Local energies for hard-core bosons on a tree of five sites

The bonds ⟨ij⟩ are 1–2, 2–3, 2–4, 4–5. N bosons, at most one to a site, have H = Σ [V nᵢnⱼ − t(bᵢ†bⱼ + bⱼ†bᵢ)]. Enclose the lowest eigenvalue E₀ for
  (a) N = 3; t = 1; V = 8
  (b) N = 3; t = 1; V = 3 on 2–4, 8 on 4–5 and −1 elsewhere
  (c) N = 3; t = 3; V = −4

Bounds are rounded outwards (lower ones down, upper ones up). Percentages come from the rounded numbers as printed.

(a) No off-diagonal element is positive, so by Perron–Frobenius some ground state is nonnegative and has every symmetry. Up to the site permutation (1 3), the amplitudes (with their weights) are ψ₁ on 11100 (1), ψ₂ on 11010 (2), ψ₃ on 11001 (2), ψ₄ on 10110 (1), ψ₅ on 10101 (1), ψ₆ on 10011 (2), ψ₇ on 01011 (1). The weight w counts the configurations that share an amplitude. H is symmetric for the squared norm Σ wψ², and ⟨H⟩ = Σ wψ(Hψ)/Σ wψ². On the amplitudes, H acts as
  (Hψ)₁ = 16ψ₁ − ψ₄
  (Hψ)₂ = 16ψ₂ − ψ₃ − ψ₄
  (Hψ)₃ = −ψ₂ + 8ψ₃ − ψ₅ − ψ₆
  (Hψ)₄ = −ψ₁ − 2ψ₂ − ψ₅
  (Hψ)₅ = −2ψ₃ − ψ₄
  (Hψ)₆ = −ψ₃ + 8ψ₆ − ψ₇
  (Hψ)₇ = −2ψ₆ + 16ψ₇
The row sums are 15, 14, 5, −4, −3, 6, 14, so E₀ ≥ −4 (Gershgorin).

For any positive ψ, the lowest level is a weighted average of the entry-by-entry ratios Hψ/ψ, as the overlap of ψ with that nonnegative ground state shows. So the least ratio is a lower bound (Barta), while ⟨H⟩ is an upper bound. ψ = (1, 1, 1, 6, 6, 1, 1) gives Hψ = (10, 9, 0, −9, −8, 6, 14), with ratios of about 10, 9, 0, −1.5, −1.33, 6, 14. The least gives E₀ ≥ −3/2 = −1.5, and ⟨H⟩ = (10 + 18 − 54 − 48 + 12 + 14)/(1 + 2 + 2 + 36 + 36 + 2 + 1) = −3/5 = −0.6.

ψ = (1, 1, 2, 15, 15, 1, 1) gives Hψ = (1, −1, −1, −18, −19, 5, 14), with ratios of about 1, −1, −0.5, −1.2, −1.27, 5, 14. The least gives E₀ ≥ −19/15 ≥ −1.2667, and ⟨H⟩ = (1 − 2 − 4 − 270 − 285 + 10 + 14)/(1 + 2 + 8 + 225 + 225 + 2 + 1) = −67/58 ≤ −1.1551.

ψ = (5, 5, 9, 75, 76, 2, 1) gives Hψ = (5, −4, −11, −91, −93, 6, 12), with ratios of about 1, −0.8, −1.22, −1.21, −1.22, 3, 12. The least gives E₀ ≥ −93/76 ≥ −1.2237, and ⟨H⟩ = (25 − 40 − 198 − 6825 − 7068 + 24 + 12)/(25 + 50 + 162 + 5625 + 5776 + 8 + 1) ≤ −1.2080.

Hence −1.2237 ≤ E₀ ≤ −1.2080, a gap of 1.3% of the trial energy's depth below the best unsymmetrized configuration (at 0). Numerically (uncertified) E₀ ≈ −1.2112, so the lower bound has 80% of the slack.

(b) Now
  (Hψ)₁ = −2ψ₁ − ψ₄
  (Hψ)₂ = 2ψ₂ − ψ₃ − ψ₄
  (Hψ)₃ = −ψ₂ − ψ₃ − ψ₅ − ψ₆
  (Hψ)₄ = −ψ₁ − 2ψ₂ − ψ₅
  (Hψ)₅ = −2ψ₃ − ψ₄
  (Hψ)₆ = −ψ₃ + 8ψ₆ − ψ₇
  (Hψ)₇ = −2ψ₆ + 11ψ₇
The row sums are −3, 0, −4, −4, −3, 6, 9, so E₀ ≥ −4.

ψ = (2, 1, 2, 2, 2, 1, 1) gives Hψ = (−6, −2, −6, −6, −6, 5, 9), with ratios −3, −2, −3, −3, −3, 5, 9. The least gives E₀ ≥ −3, and ⟨H⟩ = (−12 − 4 − 24 − 12 − 12 + 10 + 9)/(4 + 2 + 8 + 4 + 4 + 2 + 1) = −9/5 = −1.8.

ψ = (19, 6, 12, 16, 14, 2, 1) gives Hψ = (−54, −16, −34, −45, −40, 3, 7), with ratios of about −2.84, −2.67, −2.83, −2.81, −2.86, 1.5, 7. The least gives E₀ ≥ −20/7 ≥ −2.8572, and ⟨H⟩ = (−1026 − 192 − 816 − 720 − 560 + 12 + 7)/(361 + 72 + 288 + 256 + 196 + 8 + 1) = −3295/1182 ≤ −2.7876.

ψ = (90, 26, 52, 73, 63, 5, 1) gives Hψ = (−253, −73, −146, −205, −177, −13, 1), with ratios of about −2.81, −2.81, −2.81, −2.81, −2.81, −2.6, 1. The least gives E₀ ≥ −253/90 ≥ −2.8112, and ⟨H⟩ = (−22770 − 3796 − 15184 − 14965 − 11151 − 130 + 1)/(8100 + 1352 + 5408 + 5329 + 3969 + 50 + 1) ≤ −2.8086.

Hence −2.8112 ≤ E₀ ≤ −2.8086, a gap of 0.32% of the trial energy's depth below the best unsymmetrized configuration (at −2). Numerically E₀ ≈ −2.80873, so the lower bound has 95% of the slack.

(c) Now
  (Hψ)₁ = −8ψ₁ − 3ψ₄
  (Hψ)₂ = −8ψ₂ − 3ψ₃ − 3ψ₄
  (Hψ)₃ = −3ψ₂ − 4ψ₃ − 3ψ₅ − 3ψ₆
  (Hψ)₄ = −3ψ₁ − 6ψ₂ − 3ψ₅
  (Hψ)₅ = −6ψ₃ − 3ψ₄
  (Hψ)₆ = −3ψ₃ − 4ψ₆ − 3ψ₇
  (Hψ)₇ = −6ψ₆ − 8ψ₇
The row sums are −11, −14, −13, −12, −9, −10, −14, so E₀ ≥ −14.

ψ = (3, 5, 4, 4, 3, 3, 4) gives Hψ = (−36, −64, −49, −48, −36, −36, −50), with ratios −12, −12.8, −12.25, −12, −12, −12, −12.5. The least gives E₀ ≥ −64/5 = −12.8, and ⟨H⟩ = (−108 − 640 − 392 − 192 − 108 − 216 − 200)/(9 + 50 + 32 + 16 + 9 + 18 + 16) = −928/75 ≤ −12.3733.

ψ = (6, 12, 9, 9, 7, 6, 8) gives Hψ = (−75, −150, −111, −111, −81, −75, −100), with ratios of about −12.5, −12.5, −12.33, −12.33, −11.57, −12.5, −12.5. The least gives E₀ ≥ −25/2 = −12.5, and ⟨H⟩ = (−450 − 3600 − 1998 − 999 − 567 − 900 − 800)/(36 + 288 + 162 + 81 + 49 + 72 + 64) = −4657/376 ≤ −12.3856.

ψ = (45, 90, 66, 66, 48, 47, 64) gives Hψ = (−558, −1116, −819, −819, −594, −578, −794), with ratios of about −12.4, −12.4, −12.41, −12.41, −12.375, −12.30, −12.41. The least gives E₀ ≥ −273/22 ≥ −12.4091, and ⟨H⟩ = (−25110 − 200880 − 108108 − 54054 − 28512 − 54332 − 50816)/(2025 + 16200 + 8712 + 4356 + 2304 + 4418 + 4096) ≤ −12.3913.

Hence −12.4091 ≤ E₀ ≤ −12.3913, a gap of 0.41% of the trial energy's depth below the best unsymmetrized configuration (at −8). Numerically E₀ ≈ −12.3915, so the lower bound has 99% of the slack.